Weighted clusters for the transverse-field Ising ferromagnet on the quartz net, h = 2

Spins 1/2 with Pauli matrices X, Y, Z sit on the infinite quartz net (a chiral four-coordinated net). Its 3D cell has three sites (A1 to A3), and A2(−1,−1,0) is A2 shifted by (−1,−1,0) cells. Each cell's six bonds are equivalent, with J = −1: A1–A2, A1–A2(−1,−1,0), A1–A3(0,0,1), A1–A3(0,−1,1), A2–A3, A2–A3(1,0,0).
H = Σ J ZᵢZⱼ − h Σ Xᵢ counts each bond once, with h = 2. Bound the ground-state energy per site, e.

Bounds are rounded outwards (lower ones down, upper ones up). Unless stated otherwise, gaps and percentages come from the printed numbers.

Let z be the mean of ⟨ZZ⟩ over the bonds and x that of ⟨X⟩ over the sites. Then e = −2z − 2x. A site's X term anticommutes with its half of its bonds, of norm 2. Their squares add, so e ≥ −√(2² + 2²) ≥ −2.8285.

Any state bounds e from above. These repeat a unit along the given cell vectors, perhaps with commuting or disjoint gates on top, so that interval arithmetic can evaluate them on the infinite lattice.
optimized unit | repeated by | e ≤
three unentangled spins | (1,0,0) (0,1,0) (0,0,1) | −2.5 + 10⁻⁶
three spins with 6 commuting gates exp(−iθSᶻSᶻ), one a bond, in local axes | (1,0,0) (0,1,0) (0,0,1) | −2.5104
one 15-site cluster | (1,2,0) (1,0,1) (1,−1,−1) | −2.5062
one 15-site cluster joined by three 4-site and one 2-site gate | (2,2,−1) (1,0,1) (0,1,1) | −2.5102

For Anderson's cluster bound, spread one cell's total couplings, −6 for z and −6 for x, over the matching terms in a cluster, to make an operator W. Averaged over its symmetry copies, ⟨W⟩ = 3e in the ground state, so e ≥ λ/3 for its lowest eigenvalue λ. The weights can be tuned, and other terms added with weights that cancel over equivalent places, since neither changes that average. These are six of 46 clusters tried with tuned weights, each the best trade-off of bound and simplicity in its size range, except III, picked as a weaker contrast:
I, A1 with its four neighbours: A1, A2, A3(0,0,1), A2(−1,−1,0), A3(0,−1,1)
II, A1 with its four neighbours and two further sites: A1, A2(−1,−1,0), A2, A3(0,−1,1), A3(0,0,1), A2(−1,−1,1), A2(0,0,1)
III, an octagon: A1, A2, A3(1,0,0), A2(1,0,0), A1(1,0,0), A2(0,−1,0), A3(0,−1,0), A2(−1,−1,0)
IV, A1 with its four neighbours and four further sites: A1, A2, A3(0,0,1), A2(−1,−1,0), A3(0,−1,1), A1(0,1,0), A1(0,−1,0), A1(1,1,0), A1(−1,−1,0)
V, A1 with its four neighbours and six further sites: A1, A2(−1,−1,0), A2, A3(0,−1,1), A3(0,0,1), A2(−1,−1,1), A2(0,0,1), A3(0,−1,0), A3, A1(−1,−1,0), A1(0,1,0)
VI, A1 with its four neighbours and eight further sites: A1, A2, A3(0,0,1), A2(−1,−1,0), A3(0,−1,1), A3, A2(0,0,1), A3(0,−1,0), A2(−1,−1,1), A1(0,1,0), A1(0,−1,0), A1(1,1,0), A1(−1,−1,0)

The table has certified lower bounds on e, with the number of free weights in brackets. The gap is from a row's best bound to the best trial state's energy, relative to that energy's magnitude, 2.5104.
cluster | sites | bonds | equal weights | tuned weights | added pair terms | added three-site terms | gap | seconds
I | 5 | 4 | −2.6785 | −2.5592 (1) | none free | none free | 1.9% | <0.1
II | 7 | 6 | −2.6483 | −2.5378 (5) | −2.5325 (18) | −2.5323 (55) | 0.87% | 0.8
III | 8 | 8 | −2.5630 | −2.5630 (3) | −2.5630 (8) | −2.5630 (17) | 2.1% | 0.3
IV | 9 | 8 | −2.6347 | −2.5287 (3) | −2.5233 (8) | −2.5231 (22) | 0.51% | 2
V | 11 | 10 | −2.6388 | −2.5228 (9) | −2.5169 (53) | not run | 0.26% | 19
VI | 13 | 12 | −2.6427 | −2.5199 (5) | −2.5152 (27) | not run | 0.19% | 20
On VI, tuned weights close 93% of the gap from −2.6427 and added pair terms 3.6%. The 7 sites of II beat the 8 of III by 0.0307.

Number the sites of V from 1 to 11. Each row's terms share its weight evenly.
for | terms | equal weight | mean in a ground state of that W | tuned weight
z | 1–2, 1–5 | −1.2 | 0.808 | −2.39
z | 1–3, 1–4 | −1.2 | 0.753 | −1.92
z | 2–8, 5–7 | −1.2 | 0.638 | −0.67
z | 2–10, 5–11 | −1.2 | 0.638 | −0.67
z | 3–9, 4–6 | −1.2 | 0.602 | −0.35
x | 1 | −6/11 | 0.333 | −2.22
x | 2, 5 | −12/11 | 0.465 | −1.87
x | 3, 4 | −12/11 | 0.579 | −1.11
x | 6, 9 | −12/11 | 0.772 | −0.16
x | 7, 8 | −12/11 | 0.746 | −0.32
x | 10, 11 | −12/11 | 0.746 | −0.32
Equal weights let x be 0.333 on site 1 but 0.772 on the equivalent site 6. Tuning gives these two terms the weights −2.2 and −0.080, and both means become 0.555 in a mixture of the tuned W's lowest states. With these rounded weights, interval Cholesky factorization proves W ≥ −7.5683, so e ≥ −2.5228.

That optimum still tells apart operators that the lattice makes equivalent. Added terms equalize the sets (a), (b) and (c) in turn, each the best of up to four tried, using ten of the 44 further free weights.
set | added terms | mean just before its turn | weight
(a) | Z₁Z₆, Z₁Z₉ | 0.672 | −0.95
(a) | Z₁Z₇, Z₁Z₈ | 0.674 | −0.53
(a) | Z₂Z₄, Z₃Z₅ | 0.686 | 1.1
(a) | Z₆Z₁₀, Z₉Z₁₁ | 0.694 | 0.38
(b) | Y₁Y₂, Y₁Y₅ | −0.088 | −0.39
(b) | Y₁Y₃, Y₁Y₄ | −0.081 | 0.06
(b) | Y₂Y₈, Y₅Y₇ | −0.068 | 0.26
(b) | Y₂Y₁₀, Y₅Y₁₁ | −0.071 | −0.07
(b) | Y₃Y₉, Y₄Y₆ | −0.064 | 0.14
(c) | Y₁Y₆, Y₁Y₉ | −0.017 | −0.23
(c) | Y₁Y₇, Y₁Y₈ | −0.010 | −0.12
(c) | Y₂Y₄, Y₃Y₅ | 0.002 | 0.25
(c) | Y₆Y₁₀, Y₉Y₁₁ | 0.015 | 0.1
The eleven earlier weights are now −3.77, −2.23, 0.26, −0.6, 0.34, −3.87, −1.47, −0.34, −0.11, −0.13, −0.08. With this rounding, W ≥ −7.5557, so e ≥ −2.5186, a gain of 0.0042. With unrounded weights, the three steps bring 31%, 41% and 28% of the gain. The table's −2.5169 comes from a separate certificate, with all 53 free weights tuned to seven decimals.

The best lower bound is the table's entry for VI with added pair terms, whose certificate isn't printed. So −2.5152 ≤ e ≤ −2.5104, which is 0.0104 to 0.0152 below the unentangled state's −2.5. Quantum Monte Carlo on 1152 sites at temperature 1/10 gives an uncertified −2.5114 ± 0.0004.
uncertified mean | optimum of cluster VI | best trial state | difference × coefficient in e
z | 0.7201 | 0.7341 | −0.0280
x | 0.5375 | 0.5212 | 0.0326
The last column adds up to 0.0046, which differs from cluster VI's gap of 0.0048 owing to rounding.

Retuning cluster V, without added terms, at other values of h gives these bounds, beside its uncertified means:
h | e ≥ | z | x
0.5 | −2.0314 | 0.98 | 0.13
1 | −2.1262 | 0.94 | 0.25
1.5 | −2.2874 | 0.85 | 0.39
2.5 | −2.8480 | 0.50 | 0.74
3 | −3.2527 | 0.33 | 0.86
4 | −4.1653 | 0.19 | 0.94
Used as a trial state at another h, the original ground state has energy e + (−x)(h − 2), which can't be below that row's bound. Since e ≤ −2.5104, h = 2.5 gives x ≤ (−2.8480 + 2.5104)/(−0.5) ≤ 0.676 and h = 1.5 gives x ≥ (−2.2874 + 2.5104)/0.5 ≥ 0.446.